Consistent marginals for the spin-½ XX comb

Each cell n ∈ ℤ has spins aₙ and bₙ of length ½ (ħ = 1), and

H = Σₙ [aˣₙaˣₙ₊₁ + aʸₙaʸₙ₊₁ + 1.5 (aˣₙbˣₙ + aʸₙbʸₙ)].

Bound the ground-state energy per cell, e, by requiring a cluster's density matrix to look translation invariant.

Gaps and percentages come from the printed, rounded numbers, unless stated otherwise.

On the consecutive sites a₁, b₁, a₂, b₂, a₃ (written a₁…a₃), sharing each term equally among its copies gives

K = (1/2) (aˣ₁aˣ₂ + aʸ₁aʸ₂ + aˣ₂aˣ₃ + aʸ₂aʸ₃) + (3/4) (aˣ₁bˣ₁ + aʸ₁bʸ₁ + aˣ₂bˣ₂ + aʸ₂bʸ₂),

whose translates add up to H. The sectors of K begin at −0.8685 for total Sᶻ = ±½ (10 states), −0.562 for ±3/2 (5) and 0 for ±5/2 (1). So e ≥ −0.8685 (bounds are verified and rounded outwards). Averaged over translations, the true state has the same reduced density matrix (marginal) on a₁b₁a₂ and a₂b₂a₃, and minimizing ⟨K⟩ under that condition raises the bound to −0.8493. To see what matters, each row below requires one more operator to have the same mean on all its copies in the cluster. Each was picked for its gain and simplicity, from up to 13 tried at that step.

operator | copies' means in the previous optimal density matrix | e ≥ | part of the full gain so far | lost if only this row is dropped (from unrounded values)
aˣₙbˣₙ + aʸₙbʸₙ | −0.467, −0.397 | −0.8528 | 82% | 43%
bˣₙaˣₙ₊₁ + bʸₙaʸₙ₊₁ | 0.173, 0.212 | −0.8508 | 92% | 9%
aᶻₙaᶻₙ₊₁ | −0.028, −0.036 | −0.8506 | 93% | 6%
aˣₙaˣₙ₊₁ + aʸₙaʸₙ₊₁ | −0.204, −0.197 | −0.8497 | 98% | 5%

The multipliers of these conditions add terms that cancel between translates. Rounded, they give the certificate

K′ = 0.25 (aˣ₁aˣ₂ + aʸ₁aʸ₂) + 0.75 (aˣ₂aˣ₃ + aʸ₂aʸ₃) + 0.25 (aˣ₁bˣ₁ + aʸ₁bʸ₁) + 1.25 (aˣ₂bˣ₂ + aʸ₂bʸ₂) − 0.25 (bˣ₁aˣ₂ + bʸ₁aʸ₂) + 0.25 (bˣ₂aˣ₃ + bʸ₂aʸ₃) + 0.25 aᶻ₁aᶻ₂ − 0.25 aᶻ₂aᶻ₃.

The sectors of K′ begin at −0.8502 for total Sᶻ = ±½, −0.703 for ±3/2 and 0 for ±5/2. So e ≥ −0.8502. The last row's −0.8497 uses the multipliers before rounding, and the full −0.8493 uses all the conditions, in separate certificates.

Matrix-product states of bond dimension χ give e ≤ −0.799 (χ = 2), −0.8304 (χ = 4) and −0.8308 (χ = 8 to 32). The best product state found has −0.6250, so the correlation energy is about 0.2058. The table's three lower bounds impose no condition, equal means for the terms of H, and equal marginals. The gap from the third to −0.8308 is given relative to the correlation energy.

best cluster tried of each length | states | no condition | terms of H | marginals | gap | time
a₁b₁a₂ | 8 | −0.902 | −0.902 | −0.902 | 35% | 0.02 s
a₁…b₂ | 16 | −0.902 | −0.902 | −0.902 | 35% | 0.03 s
a₁…a₃ | 32 | −0.8685 | −0.852 | −0.8493 | 9.0% | 0.06 s
a₁…b₃ | 64 | −0.867 | −0.852 | −0.8493 | 9.0% | 0.08 s
a₁…a₄ | 128 | −0.857 | −0.8393 | −0.8378 | 3.4% | 0.1 s
a₁…b₄ | 256 | −0.855 | −0.8393 | −0.8378 | 3.4% | 0.4 s
a₁…a₅ | 512 | −0.8502 | −0.8349 | −0.8338 | 1.5% | 3 s

Hence −0.8338 ≤ e ≤ −0.8308. The lower bound comes from the marginals on a₁…a₅, by a separate certificate that is not printed. On a₁…a₅, operators outside H close 27% of the gap left at −0.8349.

uncertified mean | optimum on 5 spins | on 9 | trial state
aˣₙaˣₙ₊₁ + aʸₙaʸₙ₊₁ | −0.197 | −0.168 | −0.156
aˣₙbˣₙ + aʸₙbʸₙ | −0.435 | −0.444 | −0.450
bˣₙaˣₙ₊₁ + bʸₙaʸₙ₊₁ | 0.188 | 0.160 | 0.149
aᶻₙaᶻₙ₊₁ | −0.028 | −0.024 | −0.022

The optimum has entropy 1.01 bits on a₁…a₃ but 1.29 on a₁b₁a₂, a drop that no translation-invariant state can have. On a₁…a₅ the drop is 0.33 bits.

With coefficient g on O = aˣₙbˣₙ + aʸₙbʸₙ, equal marginals within a₁…b₄ and freshly optimized trial states with χ ≤ 16 give:

g | e ≥ | e ≤ | product state | gap | ⟨O⟩ at the optimum | in the trial state
0.375 | −0.419 | −0.403 | −0.344 | 27% | −0.272 | −0.278
0.75 | −0.537 | −0.521 | −0.438 | 19% | −0.350 | −0.355
1.5 | −0.8378 | −0.8308 | −0.6250 | 3.4% | −0.441 | −0.450
2.25 | −1.1826 | −1.1798 | −0.8125 | 0.76% | −0.473 | −0.476
3 | −1.5427 | −1.5413 | −1.0000 | 0.26% | −0.485 | −0.486